Handy–Bessis bounds for the well 0.5x⁶ + 3x⁴ + 8x³ + x

A particle on the whole line has H = p² + V, with V = 0.5x⁶ + 3x⁴ + 8x³ + x and ħ = 2m = 1. Bound the lowest level, E₀.

Bounds, including derived ones, are rounded outwards (lower ones down, upper ones up). Widths come from the printed numbers.

The lowest state has no node, so μₜ = ∫xᵗψ dx are the moments of a positive measure. For a test function h, (H − E)h = R with
  R = −h″ + (0.5x⁶ + 3x⁴ + 8x³ + x − E)h.
At E = E₀, ∫Rψ dx = 0. Taking h = xᵗ gives
  0.5μₜ₊₆ + 3μₜ₊₄ + 8μₜ₊₃ + μₜ₊₁ − Eμₜ − t(t − 1)μₜ₋₂ = 0
With μ₀ = 1, in terms of E, μ₁, μ₂, μ₃, μ₄ and μ₅,
  μ₆ = 2E − 2μ₁ − 16μ₃ − 6μ₄
  μ₇ = 2Eμ₁ − 2μ₂ − 16μ₄ − 6μ₅
  μ₈ = 4 − 12E + 12μ₁ + 2Eμ₂ + 94μ₃ + 36μ₄ − 16μ₅
  μ₉ = −32E + 44μ₁ − 12Eμ₁ + 12μ₂ + 256μ₃ + 2Eμ₃ + 190μ₄ + 36μ₅

Their Hankel matrix must be positive. For instance,
  μ₄μ₆ − μ₅² = 2Eμ₄ − 2μ₁μ₄ − 16μ₃μ₄ − 6μ₄² − μ₅² ≥ 0
Where that fails, some h has R > 0, which the integral above forbids at E₀. At E = −5,
  h = x⁶ + 2x⁵ − 4x⁴ − 6x³ + 6x² + 5x + 5.4
  h″ = 30x⁴ + 40x³ − 48x² − 36x + 12
  R = 0.5x¹² + x¹¹ + x¹⁰ + 11x⁹ + 7x⁸ − 46.5x⁷ − 20.3x⁶ + 69x⁵ + 0.2x⁴ − 20.8x³ + 83x² + 66.4x + 15
R is positive, with minimum 0.75 at x ≈ −1.32. As h > 0 too, the local energy E + R/h exceeds E, and E₀ > −5 (Barta).
At E = −2,
  h = x⁸ + 4x⁷ − 12x⁵ + 12.3x³ − 5x² + 6x + 1
  h″ = 56x⁶ + 168x⁵ − 240x³ + 73.8x − 10
  R = 0.5x¹⁴ + 2x¹³ + 3x¹² + 14x¹¹ + 32x¹⁰ − 28.85x⁹ − 92.5x⁸ + 47.9x⁷ + 15.9x⁶ − 214x⁵ + 63.3x⁴ + 267.6x³ − 4x² − 60.8x + 12
R is positive, with minimum 0.41 at x ≈ −0.895. Here h changes sign at x ≈ −2.08 and −0.144. Kept only where h < 0, so that hR < 0, the test function is a trial state of energy below E, so E₀ < −2.
The table has the best bounds found as more moments are used, each with an exactly checked h. Diagonalization guides the search for E. The interval's width is relative to the first excitation energy, E₁ − E₀ ≈ 5.59.

moments up to | matrix size | E₀ | width | seconds
x⁶ | 4 | ≥ −8.1 | — | 0.02
x⁸ | 5 | ≥ −8.1 | — | 0.02
x¹⁰ | 6 | ≥ −6.1 | — | 0.02
x¹² | 7 | [−4.7, 0.7] | 0.97 | 0.02
x¹⁴ | 8 | [−4.7, −2.4] | 0.41 | 0.03
x¹⁶ | 9 | [−3.88, −2.6] | 0.23 | 0.03
x²⁰ | 11 | [−3.56, −3.31] | 0.045 | 0.05
x²⁴ | 13 | [−3.403, −3.358] | 0.0081 | 0.08
x²⁸ | 15 | [−3.3887, −3.3812] | 0.0013 | 0.1
x³² | 17 | [−3.3869, −3.38566] | 2.2×10⁻⁴ | 0.1
x⁴⁰ | 21 | [−3.385989, −3.385960] | 5.2×10⁻⁶ | 0.3

Any positive factor may multiply both the measure and the test function, which changes the recursion. With moments up to x²⁰, and factors scaled to the diagonalized state's size:

factor | E₀ | width
exp(−0.07x²) | [−3.53, −3.31] | 0.039
exp(−0.2x²) | [−3.49, −3.29] | 0.036
exp(−0.4x²) | [−3.428, −3.28] | 0.026
exp(−0.02x⁴) | [−3.48, −3.338] | 0.025
exp(−0.05x⁴) | [−3.416, −3.354] | 0.011
exp(−0.1x⁴) | [−3.3884, −3.376] | 0.0022

With the factor exp(−0.1x⁴),
  R = −h″ + 0.8x³h′ + (0.34x⁶ + 3x⁴ + 8x³ + 1.2x² + x − E)h
  0.34μₜ₊₆ + 3μₜ₊₄ + 8μₜ₊₃ + 0.4(2t + 3)μₜ₊₂ + μₜ₊₁ − Eμₜ − t(t − 1)μₜ₋₂ = 0
At E = −4,
  h = x⁶ + 4x⁵ + 2x⁴ − 4x³ + x² + 0.3x + 3.5
  h′ = 6x⁵ + 20x⁴ + 8x³ − 12x² + 2x + 0.3
  h″ = 30x⁴ + 80x³ + 24x² − 24x + 2
  R = 0.34x¹² + 1.36x¹¹ + 3.68x¹⁰ + 18.64x⁹ + 44.34x⁸ + 25.902x⁷ − 11.01x⁶ + 12.5x⁵ − 10.3x⁴ − 66.4x³ − 15.5x² + 28.7x + 12
R is positive, with minimum 0.56 at x ≈ −0.582. Also h > 0, so E₀ > −4.
At E = −2,
  h = x⁶ + 20x⁴ + 20x³ − 40x² + 40x + 10
  h′ = 6x⁵ + 80x³ + 60x² − 80x + 40
  h″ = 30x⁴ + 240x² + 120x − 80
  R = 0.34x¹² + 9.8x¹⁰ + 14.8x⁹ + 52.4x⁸ + 234.6x⁷ + 133.4x⁶ − 108x⁵ + 268x⁴ + 160x³ − 268x² − 30x + 100
R is positive, with minimum 9.1 at x ≈ −0.825. Here h changes sign at x ≈ −2.01 and −0.205, so E₀ < −2.

moments up to | E₀ with this factor | width | seconds
x⁶ | ≥ −7.0 | — | 0.01
x⁸ | [−5.4, 10.0] | 2.8 | 0.02
x¹⁰ | [−5.2, −2.3] | 0.52 | 0.02
x¹² | [−3.88, −2.5] | 0.25 | 0.02
x¹⁴ | [−3.50, −3.03] | 0.084 | 0.03
x¹⁶ | [−3.49, −3.353] | 0.025 | 0.04
x²⁰ | [−3.3884, −3.376] | 0.0022 | 0.05
x²⁴ | [−3.3866, −3.38565] | 1.7×10⁻⁴ | 0.08
x²⁸ | [−3.386019, −3.385960] | 1.1×10⁻⁵ | 0.1
x³² | [−3.3859805, −3.3859769] | 6.4×10⁻⁷ | 0.2
x⁴⁰ | [−3.38597987, −3.38597985] | 3.6×10⁻⁹ | 0.3

Let E* be the lowest level for V = 0.5x⁶ + 1.5x⁴ + 8x³ + x. With test functions exp(−0.1x⁴) h,
  R = −h″ + 0.8x³h′ + (0.34x⁶ + 1.5x⁴ + 8x³ + 1.2x² + x − E)h
  0.34μₜ₊₆ + 1.5μₜ₊₄ + 8μₜ₊₃ + 0.4(2t + 3)μₜ₊₂ + μₜ₊₁ − Eμₜ − t(t − 1)μₜ₋₂ = 0
  μ₆ = (50E − 50μ₁ − 60μ₂ − 400μ₃ − 75μ₄)/17
  μ₇ = (50Eμ₁ − 50μ₂ − 100μ₃ − 400μ₄ − 75μ₅)/17
  μ₈ = (1700 − 3750E + 3750μ₁ + 4500μ₂ + 850Eμ₂ + 29150μ₃ + 3245μ₄ − 6800μ₅)/289
At E = −11.5,
  h = x⁶ + 8x⁵ + 20x⁴ + 17x³ + 10x² + 7x + 5.3
  h′ = 6x⁵ + 40x⁴ + 80x³ + 51x² + 20x + 7
  h″ = 30x⁴ + 160x³ + 240x² + 102x + 20
  R = 0.34x¹² + 2.72x¹¹ + 8.3x¹⁰ + 25.78x⁹ + 103.4x⁸ + 230.48x⁷ + 260.302x⁶ + 263.7x⁵ + 308.95x⁴ + 101.9x³ − 111.64x² − 16.2x + 40.95
R is positive, with minimum 1.8 at x ≈ −1.68. Also h > 0, so E* > −11.5.
At E = −9.5,
  h = x⁶ − 6x⁴ + 2x³ + 10x² + 12x + 4.3
  h′ = 6x⁵ − 24x³ + 6x² + 20x + 12
  h″ = 30x⁴ − 72x² + 12x + 20
  R = 0.34x¹² − 0.54x¹⁰ + 8.68x⁹ + 0.4x⁸ − 39.92x⁷ + 15.562x⁶ + 99.2x⁵ + 45.45x⁴ + 87.4x³ + 184.16x² + 106.3x + 20.85
R is positive, with minimum 0.56 at x ≈ −1.27. Here h changes sign at x ≈ −2.42 and −0.530, so E* < −9.5.
Moments up to x⁴⁰ put E* in [−10.20617937, −10.20617933], and E* − E₀ in [−6.82019952, −6.82019946].